Density-matrix bounds for methylphosphine (CH₃PH₂) as the C–P bond stretches, (6e, 6o)

The model geometry is Cs, with these bond lengths in Å: C–P 1.86; C–H1, C–H3 1.10; C–H2 1.09; P–H4, P–H5 1.42. Angles: H2–C–P 114°, H1–C–P 109°, H4–P–C 97°. Dihedrals: H2–C–P–H4 −47°, H1–C–P–H4 75°, H3–C–P–H4 −169°. From there C–P is set to r = 1.6, 1.86, 2.2, 2.7, 3.2, 3.7 and 4.7 Å, the pieces moving rigidly. At each point H is the Coulomb Hamiltonian of 6 electrons in the 6 natural orbitals of a ¹A′ CASSCF/cc-pVDZ solution, with 10 inner orbitals (8 a′, 2 a″) kept full. This finite model is defined by its integrals in double precision, and its lower bounds say nothing about the continuum.

Orbitals at 1.86 Å (Cs labels; main atomic weights):
1 (a′): σ(C–P, P–H); P 3p 45%, H4/H5 1s 26%
2 (a′): σ(C–P); P 3p 41%, C 2p 30%
3 (a″): σ(P–H); H4/H5 1s 54%, P 3p 44%
4 (a′): σ*(C–P, P–H); H4/H5 1s 36%, P 3p 24%, P 3s 22%
5 (a″): σ*(P–H); P 3p 50%, H4/H5 1s 45%
6 (a′): σ*(C–P); P 3p 53%, C 2p 19%

E(r) is H's lowest singlet eigenvalue, in millihartree (mEh) from −381.508 hartree. The correlation energy will mean its depth below the restricted Hartree–Fock solution of H that is reached from Φ, the closed-shell determinant of these orbitals with most weight in that state. How do the lower bounds hold up along this path, and do MP2 or coupled cluster fall below them?

Energy bounds are rounded outwards (lower ones down, upper ones up), and MP2, CCSD and CCSD(T) energies towards E. The bounds' gaps, and the percentages that follow, come from the printed numbers.

⟨H⟩ is linear in the one- and two-electron density matrices (the moments), so its minimum under conditions that every state obeys is a lower bound, here certified in interval arithmetic. The minimizing moments are called the optimum. With annihilators a, occupations n = a†a and their total N, ⟨B†B⟩ ≥ 0 for any linear combination B of monomials aa (D), a†a† (Q) or a†a (G). For aaa (T1) or a†aa (T2), the three-electron terms cancel in ⟨B†B + BB†⟩ ≥ 0. The moments are spin-invariant, and obey the sum rules ⟨X(N − 6)⟩ = ⟨XS_z⟩ = 0 for X = 1 or a†a.

Full CI gives the trial state Ψ (¹A′), which is numerically exact, so the gaps below are the lower bounds' own slack.
r | natural occupations | weight of Φ | correlation energy | E ≤
1.6 Å | 1.99 1.98 1.98 0.02 0.02 0.01 | 0.97 | 39.8 | 0.242
1.86 Å | 1.98 1.98 1.98 0.02 0.02 0.02 | 0.97 | 45.0 | −45.290
2.2 Å | 1.98 1.98 1.94 0.06 0.02 0.02 | 0.95 | 54.6 | −28.384
2.7 Å | 1.98 1.97 1.81 0.19 0.02 0.02 | 0.88 | 77.7 | 17.937
3.2 Å | 1.98 1.97 1.56 0.44 0.02 0.02 | 0.76 | 114 | 45.645
3.7 Å | 1.98 1.97 1.32 0.68 0.02 0.02 | 0.64 | 152 | 56.046
4.7 Å | 1.98 1.97 1.08 0.92 0.02 0.02 | 0.53 | 205 | 59.951

Lower bounds, with each gap as a share of the correlation energy:
r | DQ | DQG | DQG+T1 | DQG+T1+T2
1.6 Å | −27.7 (70%) | −2.04 (5.7%) | 0.129 (0.28%) | 0.238 (0.010%)
1.86 Å | −86.0 (90%) | −47.96 (5.9%) | −45.433 (0.32%) | −45.296 (0.013%)
2.2 Å | −76.5 (88%) | −31.31 (5.4%) | −28.592 (0.38%) | −28.396 (0.022%)
2.7 Å | −29.9 (62%) | 14.77 (4.1%) | 17.659 (0.36%) | 17.922 (0.019%)
3.2 Å | −3.7 (43%) | 42.56 (2.7%) | 45.309 (0.29%) | 45.634 (0.0096%)
3.7 Å | 4.2 (34%) | 53.35 (1.8%) | 55.730 (0.21%) | 56.039 (0.0046%)
4.7 Å | 4.3 (27%) | 57.68 (1.1%) | 59.709 (0.12%) | 59.947 (0.0020%)
mean seconds | 0.04 | 0.07 | 0.1 | 0.6

Next is the DQG optimum, uncertified. An eigenvalue is the least value of a condition's mean square over B with coefficients of norm 1 (– if above −10⁻⁵).
r | DQG gap | largest difference from Ψ's occupations | T1 eigenvalue | T2 eigenvalue | gap closed by T1
1.6 Å | 2.282 | 0.0019 | −0.0020 | −0.0031 | 95%
1.86 Å | 2.67 | 0.0031 | −0.0027 | −0.0042 | 95%
2.2 Å | 2.926 | 0.0030 | −0.0034 | −0.0053 | 93%
2.7 Å | 3.167 | 0.0034 | −0.0045 | −0.0073 | 91%
3.2 Å | 3.085 | 0.0041 | −0.0055 | −0.0081 | 89%
3.7 Å | 2.696 | 0.0089 | −0.0055 | −0.0084 | 88%
4.7 Å | 2.271 | 0.0053 | −0.0059 | −0.0090 | 89%

At 1.86 Å, Ψ has the leading weights |222000⟩ 0.968, |220020⟩ 0.0046, |121110⟩ 0.0044 (digits are occupations of that point's natural orbitals, in order). The DQG optimum violates T2, for example on orbitals 1 [σ(C–P, P–H)], 2 [σ(C–P)], 4 [σ*(C–P, P–H)], 5 [σ*(P–H)] and 6 [σ*(C–P)]. Take B₁ = a†₄↓a₅↑a₁↑, B₂ = a†₅↓a₆↑a₂↑ and B₃ = a†₅↓a₄↑a₁↑, with {B₁†, B₂} = 0 (braces are anticommutators).
rounded mean of | Ψ | DQG
{B₁†, B₁} = n₁↑(1−n₄↓)n₅↑ + (1−n₁↑)n₄↓(1−n₅↑) = n₄↓ − n₁↑n₄↓ + n₁↑n₅↑ − n₄↓n₅↑ | 0.0097 | 0.0121
{B₂†, B₂} = n₂↑(1−n₅↓)n₆↑ + (1−n₂↑)n₅↓(1−n₆↑) | 0.0038 | 0.0044
{B₃†, B₃} = n₁↑n₄↑(1−n₅↓) + (1−n₁↑)(1−n₄↑)n₅↓ | 0.0052 | 0.0021
{B₁†, B₃} = −[n₁↑ + (1−n₁↑)]a†₅↑a†₅↓a₄↓a₄↑ = −a†₅↑a†₅↓a₄↓a₄↑ | −0.0041 | −0.0053
{B₂†, B₃} = [(1−n₅↓) + n₅↓]a†₂↑a†₆↑a₄↑a₁↑ = a†₂↑a†₆↑a₄↑a₁↑ | 0.0025 | 0.0021
For B = B₁ − B₂ + 2B₃, the last column gives ⟨B†B + BB†⟩ = 0.0121 + 0.0044 + 4×0.0021 − 4×0.0053 − 4×0.0021 = −0.0047, against 0.0079 in Ψ. Alone, this 3×3 block gives E ≥ −47.87, closing 3.4% of the gap.

That optimum also violates T1, for example on orbitals 1 [σ(C–P, P–H)], 2 [σ(C–P)], 3 [σ(P–H)], 4 [σ*(C–P, P–H)] and 5 [σ*(P–H)]. Take B₁ = a₅↓a₃↑a₁↑ and B₂ = a₄↓a₂↑a₁↑.
rounded mean of | Ψ | DQG
{B₁†, B₁} = n₁↑n₃↑n₅↓ + (1−n₁↑)(1−n₃↑)(1−n₅↓) = 1 − n₁↑ − n₃↑ − n₅↓ + n₁↑n₃↑ + n₁↑n₅↓ + n₃↑n₅↓ | 0.0018 | 0.0016
{B₂†, B₂} = n₁↑n₂↑n₄↓ + (1−n₁↑)(1−n₂↑)(1−n₄↓) | 0.0035 | 0.0007
{B₁†, B₂} = [n₁↑ + (1−n₁↑)]a†₃↑a†₅↓a₄↓a₂↑ = a†₃↑a†₅↓a₄↓a₂↑ | −0.0024 | −0.0020
In the last column the cross term's size exceeds the Cauchy–Schwarz limit √(0.0016×0.0007) = 0.0011. For B = B₁ + B₂, ⟨B†B + BB†⟩ = 0.0016 + 0.0007 − 2×0.0020 = −0.0017, against 0.0005 in Ψ. Alone, this 2×2 block gives E ≥ −47.90, closing 2.2% of the gap.

At 2.7 Å, where the DQG gap is largest in mEh, Ψ has the leading weights |222000⟩ 0.883, |220200⟩ 0.093, |112011⟩ 0.0085. The DQG optimum violates T2, for example on orbitals 1 [σ(P–H)], 3 [σ(C–P)], 4 [σ*(C–P)] and 5 [σ*(P–H)]. Take B₁ = a†₁↓a₃↓a₃↑ and B₂ = a†₅↑a₄↑a₃↑.
rounded mean of | Ψ | DQG
{B₁†, B₁} = (1−n₁↓)n₃↑n₃↓ + n₁↓(1−n₃↑)(1−n₃↓) = n₁↓ − n₁↓n₃↑ − n₁↓n₃↓ + n₃↑n₃↓ | 0.1026 | 0.1023
{B₂†, B₂} = n₃↑n₄↑(1−n₅↑) + (1−n₃↑)(1−n₄↑)n₅↑ | 0.0010 | −0.0005
{B₁†, B₂} = [n₃↑ + (1−n₃↑)]a†₃↓a†₅↑a₄↑a₁↓ = a†₃↓a†₅↑a₄↑a₁↓ | −0.0069 | −0.0128
The last column's −0.0005 for B₂ is already impossible, and the cross term makes it worse. For B = B₁ + 5B₂, ⟨B†B + BB†⟩ = 0.1023 − 25×0.0005 − 10×0.0128 = −0.0382, against 0.0586 in Ψ. Alone, this 2×2 block gives E ≥ 15.02, closing 7.9% of the gap.

That optimum also violates T1, for example on orbitals 1, 2 [σ(P–H)] and 5 [σ*(P–H)]. Take B₁ = a₅↑a₂↓a₂↑ and B₂ = a₅↑a₁↓a₁↑.
rounded mean of | Ψ | DQG
{B₁†, B₁} = n₂↑n₂↓n₅↑ + (1−n₂↑)(1−n₂↓)(1−n₅↑) = 1 − n₂↑ − n₂↓ − n₅↑ + n₂↑n₂↓ + n₂↑n₅↑ + n₂↓n₅↑ | 0.0089 | 0.0103
{B₂†, B₂} = n₁↑n₁↓n₅↑ + (1−n₁↑)(1−n₁↓)(1−n₅↑) | 0.0040 | 0.0037
{B₁†, B₂} = [n₅↑ + (1−n₅↑)]a†₂↑a†₂↓a₁↓a₁↑ = a†₂↑a†₂↓a₁↓a₁↑ | 0.0055 | 0.0079
In the last column the cross term's size exceeds the Cauchy–Schwarz limit √(0.0103×0.0037) = 0.0062. For B = B₁ − 2B₂, ⟨B†B + BB†⟩ = 0.0103 + 4×0.0037 − 4×0.0079 = −0.0065, against 0.0029 in Ψ. Alone, this 2×2 block gives E ≥ 14.94, closing 5.4% of the gap.

At 4.7 Å, Ψ has the leading weights |222000⟩ 0.526, |220200⟩ 0.449, |112011⟩ 0.0053. The DQG optimum violates T2, for example on orbitals 1 [σ(P–H)], 3 [σ(C–P)], 4 [σ*(C–P)] and 6 [σ*(P–H)]. Take B₁ = a†₁↓a₃↓a₃↑ and B₂ = a†₆↑a₄↑a₃↑.
rounded mean of | Ψ | DQG
{B₁†, B₁} = (1−n₁↓)n₃↑n₃↓ + n₁↓(1−n₃↑)(1−n₃↓) = n₁↓ − n₁↓n₃↑ − n₁↓n₃↓ + n₃↑n₃↓ | 0.4597 | 0.4578
{B₂†, B₂} = n₃↑n₄↑(1−n₆↑) + (1−n₃↑)(1−n₄↑)n₆↑ | 0.0014 | −0.0007
{B₁†, B₂} = [n₃↑ + (1−n₃↑)]a†₃↓a†₆↑a₄↑a₁↓ = a†₃↓a†₆↑a₄↑a₁↓ | −0.0169 | −0.0330
The last column's −0.0007 for B₂ is already impossible, and the cross term makes it worse. For B = B₁ + 9B₂, ⟨B†B + BB†⟩ = 0.4578 − 81×0.0007 − 18×0.0330 = −0.1929, against 0.2689 in Ψ. Alone, this 2×2 block, the better of two tried, gives E ≥ 57.94, closing 11% of the gap.

MP2, CCSD (iterated from the CISD amplitudes) and CCSD(T) are floating-point values for the same H, on the restricted Hartree–Fock solution that Φ relaxes to. A value below a lower bound is marked with the first rung that shows it. Unmarked values lie above E.
r | HOMO–LUMO gap (hartree) | MP2 | CCSD | CCSD(T)
1.6 Å | 1.01 | 13.6 | 0.261 | 0.247
1.86 Å | 1.00 | −29.6 | −45.262 | −45.281
2.2 Å | 0.71 | −7.8 | −28.337 | −28.368
2.7 Å | 0.43 | 51.5 | 18.001 | 17.952
3.2 Å | 0.30 | 98.2 | 45.651 | 45.609 < DQG+T1+T2
3.7 Å | 0.22 | 123.0 | 55.959 < DQG+T1+T2 | 55.933 < DQG+T1+T2
4.7 Å | 0.14 | 116.8 | 59.74 < DQG+T1+T2 | 59.73 < DQG+T1+T2
CCSD(T) is below this H's exact energy at 3.2 Å, 3.7 Å and 4.7 Å, at 4.7 Å by at least 59.947 − 59.73 = 0.217 mEh (0.11% of the correlation energy). CCSD is below this H's exact energy at 3.7 Å and 4.7 Å, at 4.7 Å by at least 59.947 − 59.74 = 0.207 mEh (0.10% of the correlation energy).

One point's lower bound and another's upper bound enclose E(4.7 Å) − E(1.86 Å), which the trial energies put at 105.241.
conditions | at least | at most | width over that
DQG | 57.68 − (−45.290) = 102.97 | 59.951 − (−47.96) = 107.911 | 4.7%
DQG+T1 | 59.709 − (−45.290) = 104.999 | 59.951 − (−45.433) = 105.384 | 0.37%
DQG+T1+T2 | 59.947 − (−45.290) = 105.237 | 59.951 − (−45.296) = 105.247 | 0.0095%
DQG proves that 1.86 Å is the lowest of these points in this orbital space, whereas DQ cannot rule out 2.2 Å.